A particle in a polyiamond of 28 triangles

▲A ▼B ▲C ▼D ▲E ·· ▲F
▼G ▲H ▼I ▲J ▼K ▲L ▼M
▲N ▼O ▲P ▼Q ▲R ▼S ▲T
▼U ▲V ▼W ▲X ▼Y ·· ··
▲Z ▼a ·· ▼b ·· ·· ··

These equilateral triangles of side 1 are joined along their common edges. Bound the lowest eigenvalue λ₁ of the continuum −∇² with hard walls. Where is the particle?

Bounds are rounded outwards (lower ones down, upper ones up), and the tabulated levels μ are rounded down. Gaps come from the printed bounds.

The area is 7√3, so Faber–Krahn gives λ₁ ≥ 1.498. Along the three lattice directions, chord lengths ℓ are at most (5, 4, 4) in J, P and Q; (4, 4, 4) in H, I, O and R; (5, 4, 3) in K and W. Each chord costs at least π²/ℓ², |∇ψ|² is 2/3 of the three squared derivatives' sum, and no triangle, listed or not, has a smaller Σ1/ℓ² than the first, so λ₁ ≥ (2π²/3)(1/25 + 1/16 + 1/16) ≥ 1.085.

Crouzeix–Raviart functions are linear on each triangle and match only at edge midpoints. Their lowest level μ obeys μu = 16u − 4s, where s sums u over the other edges of an edge's two triangles. By Collatz–Wielandt, the largest s/u for any positive u on the 33 inner edges bounds μ from below:

edge | u | s | s/u ≤
AB | 13 | 16 + 30 = 46 | 3.539
AG | 16 | 13 + 44 = 57 | 3.563
BC | 30 | 13 + 32 + 62 = 107 | 3.567
CD | 32 | 30 + 62 + 22 = 114 | 3.563
CI | 62 | 30 + 32 + 73 + 87 = 222 | 3.581
DE | 22 | 32 + 45 = 77 | 3.500
EK | 45 | 22 + 80 + 59 = 161 | 3.578
FM | 10 | 34 | 3.400
GH | 44 | 16 + 73 + 68 = 157 | 3.569
HI | 73 | 62 + 44 + 68 + 87 = 261 | 3.576
HO | 68 | 44 + 73 + 47 + 80 = 244 | 3.589
IJ | 87 | 62 + 73 + 80 + 96 = 311 | 3.575
JK | 80 | 45 + 87 + 96 + 59 = 287 | 3.588
JQ | 96 | 87 + 80 + 94 + 84 = 345 | 3.594
KL | 59 | 45 + 80 + 34 + 52 = 211 | 3.577
LM | 34 | 10 + 59 + 52 = 121 | 3.559
LS | 52 | 59 + 34 + 61 + 32 = 186 | 3.577
NO | 47 | 68 + 21 + 80 = 169 | 3.596
NU | 21 | 47 + 27 = 74 | 3.524
OP | 80 | 68 + 47 + 94 + 78 = 287 | 3.588
PQ | 94 | 96 + 80 + 78 + 84 = 338 | 3.596
PW | 78 | 80 + 94 + 51 + 53 = 278 | 3.565
QR | 84 | 96 + 94 + 61 + 51 = 302 | 3.596
RS | 61 | 52 + 84 + 51 + 32 = 219 | 3.591
RY | 51 | 84 + 61 + 36 = 181 | 3.550
ST | 32 | 52 + 61 = 113 | 3.532
UV | 27 | 21 + 51 + 24 = 96 | 3.556
VW | 51 | 78 + 27 + 24 + 53 = 182 | 3.569
Va | 24 | 27 + 51 + 7 = 85 | 3.542
WX | 53 | 78 + 51 + 36 + 25 = 190 | 3.585
XY | 36 | 51 + 53 + 25 = 129 | 3.584
Xb | 25 | 53 + 36 = 89 | 3.560
Za | 7 | 24 | 3.429

So μ ≥ 16 − 4×169/47 = 76/47, from NO and PQ. Liu's bound 1/λ₁ ≤ 1/μ + (0.1893h)² allows for what such functions miss on triangles of side h. With h = 1 it gives λ₁ ≥ 1.528. From above, take a continuous piecewise linear ψ with these values on the lattice with h = 1/2, where dots lie on the wall:

     ·   ·   ·   ·   ·       ·
   ·   4   6   7   5   ·   ·   ·
 ·   4   9  12  12   8   ·   1   ·
   ·   7  14  17  15   9   3   ·
     ·  12  18  18  14   7   ·
   ·   8  15  17  15   9   3   ·
 ·   4  10  13  13   8   ·   ·   ·
   ·   4   7   8   6   ·
     ·   2   ·   3   ·
   ·   0   ·   ·   ·
 ·   ·   ·       ·

With Σψ² = 4051 and Σψψ′ = 10664 over neighbouring pairs, λ₁ ≤ 32(12153 − 10664)/(12153 + 10664) ≤ 2.089. On finer meshes, the same two methods give:

h | edges | μ | lower | upper | gap/upper | time
1/2 | 150 | 1.839 | 1.809 | 2.080 | 13% | 10 ms
1/4 | 636 | 1.9003 | 1.892 | 1.984 | 4.6% | 20 ms
1/8 | 2616 | 1.9229 | 1.920 | 1.954 | 1.7% | 50 ms
1/16 | 10608 | 1.931 | 1.930 | 1.944 | 0.72% | 0.5 s (also bounding λ₂ to λ₅)

Given λ₂ ≥ 4.28 from the last mesh, Lehmann–Goerisch with 2729 quartic functions narrows this to 1.936899 ≤ λ₁ ≤ 1.936944.

From the largest down, the probabilities in the best trial state, and in brackets those of the Crouzeix–Raviart eigenvector at h = 1 (both uncertified), are Q 13.9% (13.0%), J 13.3% (11.9%), P 11.5% (11.0%), I 10.1% (8.5%), O 6.8% (6.8%), H 6.3% (6.1%), R 6.3% (6.9%), K 5.9% (6.0%), W 5.0% (5.8%), C 3.5% (2.9%), L 2.7% (3.7%), S 2.6% (3.7%) and the other 16 together 12.1% (13.7%).